Anderson's cluster bound for the quantum Blume–Capel model on the infinite pyrochlore lattice

Each site is bonded to its six nearest neighbours. For spins 1, H = Σ J SᵢᶻSⱼᶻ + Σ D (Sᵢᶻ)² − Σ h Sᵢˣ. Enclose the ground-state energy per site, e₀, for
  (a) J = −1; D = −1; h = 4
  (b) J = −1; D = 1; h = 8

Bounds are rounded outwards (lower ones down, upper ones up). Percentages come from the rounded numbers as printed.

(a) The lattice contains a tetrahedron, with bonds 1–2, 1–3, 1–4, 2–3, 2–4, 3–4. Let K be the same model on this cluster, with J = −2; D = −1; h = 4. Its couplings total ΣJ = −12, ΣD = −4, Σh = 16, which is what H has for 4 sites, counting half of each bond at a site. The lattice's symmetries reach every site and every bond, so all copies of K add up to a multiple of H. Hence e₀ is at least K's lowest level divided by that number of sites.

To avoid roots, write each coefficient as ψ times √2 for every site with Sᶻ = 0. No off-diagonal element is positive, so by Perron–Frobenius some ground state is nonnegative and has every symmetry. Up to the site permutations (1 2 3 4) and (1 2), and flipping all spins, the amplitudes (with their weights) are ψ₁ on ↑↑↑↑ (2), ψ₂ on ↑↑↑0 (16), ψ₃ on ↑↑↑↓ (8), ψ₄ on ↑↑00 (48), ψ₅ on ↑↑0↓ (48), ψ₆ on ↑↑↓↓ (6), ψ₇ on ↑000 (64), ψ₈ on ↑00↓ (48), ψ₉ on 0000 (16). The weight w counts the configurations that share an amplitude, times 2 for each site with Sᶻ = 0. K is symmetric for the squared norm Σ wψ², and ⟨K⟩ = Σ wψ(Kψ)/Σ wψ². On the amplitudes, K acts as
  (Kψ)₁ = −16ψ₁ − 16ψ₂
  (Kψ)₂ = −2ψ₁ − 9ψ₂ − 2ψ₃ − 12ψ₄
  (Kψ)₃ = −4ψ₂ − 4ψ₃ − 12ψ₅
  (Kψ)₄ = −4ψ₂ − 4ψ₄ − 4ψ₅ − 8ψ₇
  (Kψ)₅ = −2ψ₃ − 4ψ₄ − ψ₅ − 2ψ₆ − 8ψ₈
  (Kψ)₆ = −16ψ₅
  (Kψ)₇ = −6ψ₄ − ψ₇ − 6ψ₈ − 4ψ₉
  (Kψ)₈ = −8ψ₅ − 8ψ₇
  (Kψ)₉ = −16ψ₇
For any positive ψ, the lowest level is a weighted average of the entry-by-entry ratios Kψ/ψ, as the overlap of ψ with that nonnegative ground state shows. So the least ratio is a lower bound (Barta). ψ = (74, 23, 9, 9, 5, 4, 5, 4, 4) gives Kψ = (−1552, −481, −188, −188, −99, −80, −99, −80, −80), so e₀ ≥ (−776/37)/4 = −194/37 ≥ −5.2433.

For an upper bound, give every site the unnormalized amplitudes (9, 3√2, 1) on ↑, 0, ↓, with ⟨Sᶻ⟩ = 4/5, ⟨(Sᶻ)²⟩ = 41/50 and ⟨Sˣ⟩ = 3/5. With 3 bonds per site, e₀ ≤ −3·(4/5)·(4/5) − 41/50 − 4·(3/5) = −5.14.

Hence −5.2433 ≤ e₀ ≤ −5.14, a gap of 2.3% of the trial energy's depth below the spectrum's mean (at −2/3).

(b) The lattice contains a tetrahedron, with bonds 1–2, 1–3, 1–4, 2–3, 2–4, 3–4. Let K be the same model on this cluster, with J = −2; D = 1; h = 8. Its couplings total ΣJ = −12, ΣD = 4, Σh = 32, which is what H has for 4 sites.

Now
  (Kψ)₁ = −8ψ₁ − 32ψ₂
  (Kψ)₂ = −4ψ₁ − 3ψ₂ − 4ψ₃ − 24ψ₄
  (Kψ)₃ = −8ψ₂ + 4ψ₃ − 24ψ₅
  (Kψ)₄ = −8ψ₂ − 8ψ₅ − 16ψ₇
  (Kψ)₅ = −4ψ₃ − 8ψ₄ + 5ψ₅ − 4ψ₆ − 16ψ₈
  (Kψ)₆ = −32ψ₅ + 8ψ₆
  (Kψ)₇ = −12ψ₄ + ψ₇ − 12ψ₈ − 8ψ₉
  (Kψ)₈ = −16ψ₅ − 16ψ₇ + 4ψ₈
  (Kψ)₉ = −32ψ₇
ψ = (92, 65, 42, 52, 38, 32, 48, 40, 51) gives Kψ = (−2816, −1979, −1264, −1592, −1162, −960, −1464, −1216, −1536), so e₀ ≥ (−398/13)/4 = −199/26 ≥ −7.6539.

For an upper bound, give every site the unnormalized amplitudes (1, √2, 1) on ↑, 0, ↓, with ⟨Sᶻ⟩ = 0, ⟨(Sᶻ)²⟩ = 1/2 and ⟨Sˣ⟩ = 1. With 3 bonds per site, e₀ ≤ 1/2 − 8 = −15/2 = −7.5.

Hence −7.6539 ≤ e₀ ≤ −7.5, a gap of 1.9% of the trial energy's depth below the spectrum's mean (at 2/3).